Which solvable potential comes closest to a potential that changes its power?

In the continuum in three dimensions, H = −∇² + V(r) (ħ = 1, mass ½), with V(r) = 30(1 + r²)^(1/4). With n radial nodes, bound the levels (n = 0, ℓ = 1), (n = 1, ℓ = 0), (n = 1, ℓ = 1) and (n = 2, ℓ = 0) by pointwise comparison with solvable potentials. Errors, in brackets, are relative to the kinetic energy.

Bounds are rounded outwards (lower ones down, upper ones up). Errors and the gap come from the printed numbers.

Let U be V plus the centrifugal term. If U − W ≥ c everywhere, min–max puts each level above c plus W's level, and U − W ≤ c puts it below. Each c is proved in interval arithmetic, for rounded parameters. Only some of the forms tried are listed. On each side the last is the best, leaving aside any that barely improves on a simpler one. Errors are measured from the middle of the node count's interval.

For n = 0, ℓ = 1, U = 30(1 + r²)^(1/4) + 2/r², and a validated node count gives 41.3352 < E < 41.3353, with a kinetic energy near 4.80.
- The Coulomb form, W = s(s − 1)/r² − b/r, has the level −b²/(2n + 2s)². With s = 2 and b = 8.29: W = 2/r² − 8.29/r and U − W ≥ 43.956, tightest at r ≈ 0.97. Adding −(8.29/4)² ≈ −4.295 gives E ≥ 39.66 (35%).
- The Pöschl–Teller form, W = α²s(s − 1)/sinh²(αr) − α²b(b + 1) sech²(αr), has the level −α²(b − s − 2n)² if b > s + 2n. With α = 0.5, s = 1.97 and b = 9.32: W = 0.477725/sinh²(0.5r) − 24.0456 sech²(0.5r) and U − W ≥ 54.8028, tightest at r ≈ 0.64 and 1.4. Adding −(0.5·7.35)² ≈ −13.5056 gives E ≥ 41.297 (0.80%).
- From below, the search found no gain from moving s away from 2 in the Coulomb form.
- The oscillator form, W = s(s − 1)/r² + b²r², has the level b(4n + 2s + 1). With s = 2 and b = 2.02: W = 2/r² + 4.0804r² and U − W ≤ 31.642, tightest at r ≈ 1.1. Adding 2.02·5 ≈ 10.100 gives E ≤ 41.75 (8.6%).
- The trigonometric Rosen–Morse form, W = s(s − 1)α²/sin²(αr) − bα cot(αr), has the level −b²/(2n + 2s)² + α²(n + s)² inside a wall at π/α. With α = 0.99, s = 2.68 and b = 9.31: W = 4.41280224/sin²(0.99r) − 9.2169 cot(0.99r) and U − W ≤ 37.529, tightest at r ≈ 0.64 and 1.4. Adding 2.6532² − (9.31/5.36)² ≈ 4.023 gives E ≤ 41.56 (4.7%).
- From above, the search found no gain from moving s away from 2 in the oscillator form.
The gap is 5.5%. This is how far the two best curves lie from U:
r | 0.43 | 0.7 | 1.1 | 1.5 | 1.9
probability inside r | 2% | 15% | 55% | 87% | 98%
Pöschl–Teller, below | 0.104 | 0.004 | 0.021 | 0.005 | 0.201
trigonometric Rosen–Morse, above | 0.962 | 0.015 | 0.098 | 0.013 | 0.837

For n = 1, ℓ = 0, U = 30(1 + r²)^(1/4), and a validated node count gives 44.666 < E < 44.667, with a kinetic energy near 5.84.
- Pöschl–Teller, with α = 0.49, s = 0.99 and b = 9.84: W = −0.00237699/sinh²(0.49r) − 25.61041056 sech²(0.49r) and U − W ≥ 55.826, tightest at r ≈ 0.31 and 1.7. Adding −(0.49·6.85)² ≈ −11.2661 gives E ≥ 44.55 (2.0%).
- Trigonometric Rosen–Morse, with α = 1.1, s = 1.62 and b = 6.07: W = 1.215324/sin²(1.1r) − 6.677 cot(1.1r) and U − W ≤ 38.745, tightest at r ≈ 0.35 and 1.7. Adding 2.882² − (6.07/5.24)² ≈ 6.964 gives E ≤ 45.71 (18%).
- Oscillator, with s = 1 and b = 1.83: W = 3.3489r² and U − W ≤ 32.787, tightest at r ≈ 1.4. Adding 1.83·7 ≈ 12.810 gives E ≤ 45.60 (16%).

For n = 1, ℓ = 1, U = 30(1 + r²)^(1/4) + 2/r², and a validated node count gives 47.996 < E < 47.997, with a kinetic energy near 6.94.
- Coulomb, with s = 2 and b = 14.5: W = 2/r² − 14.5/r and U − W ≥ 49.556, tightest at r ≈ 1.3. Adding −(14.5/6)² ≈ −5.840 gives E ≥ 43.71 (62%).
- Pöschl–Teller, with α = 0.43, s = 1.96 and b = 12: W = 0.34790784/sinh²(0.43r) − 28.8444 sech²(0.43r) and U − W ≥ 59.843, tightest at r ≈ 0.56 and 2.0. Adding −(0.43·8.04)² ≈ −11.952 gives E ≥ 47.89 (1.5%).
- Oscillator, with s = 2 and b = 1.69: W = 2/r² + 2.8561r² and U − W ≤ 33.898, tightest at r ≈ 1.6. Adding 1.69·9 ≈ 15.210 gives E ≤ 49.11 (16%).
- Trigonometric Rosen–Morse, with α = 0.79, s = 2.91 and b = 13.3: W = 3.46881021/sin²(0.79r) − 10.507 cot(0.79r) and U − W ≤ 41.797, tightest at r ≈ 0.60 and 2.0. Adding 3.0889² − (13.3/7.82)² ≈ 6.649 gives E ≤ 48.45 (6.5%).

For n = 2, ℓ = 0, U = 30(1 + r²)^(1/4), and a validated node count gives 50.781 < E < 50.782, with a kinetic energy near 7.72.
- Pöschl–Teller, with α = 0.42, s = 0.98 and b = 12.7: W = −0.00345744/sinh²(0.42r) − 30.691836 sech²(0.42r) and U − W ≥ 61.073, tightest at r ≈ 0.33 and 2.2. Adding −(0.42·7.72)² ≈ −10.5132 gives E ≥ 50.55 (3.0%).
- Oscillator, with s = 1 and b = 1.55: W = 2.4025r² and U − W ≤ 35.287, tightest at r ≈ 1.9. Adding 1.55·11 ≈ 17.050 gives E ≤ 52.34 (20%).
- Trigonometric Rosen–Morse, with α = 0.79, s = 2.09 and b = 11.3: W = 1.42176221/sin²(0.79r) − 8.927 cot(0.79r) and U − W ≤ 43.781, tightest at r ≈ 0.43 and 2.4. Adding 3.2311² − (11.3/8.18)² ≈ 8.532 gives E ≤ 52.32 (20%).

By these comparisons, the step from (n = 0, ℓ = 1) up to (n = 1, ℓ = 0) is between 2.9 and 4.4, which proves their order.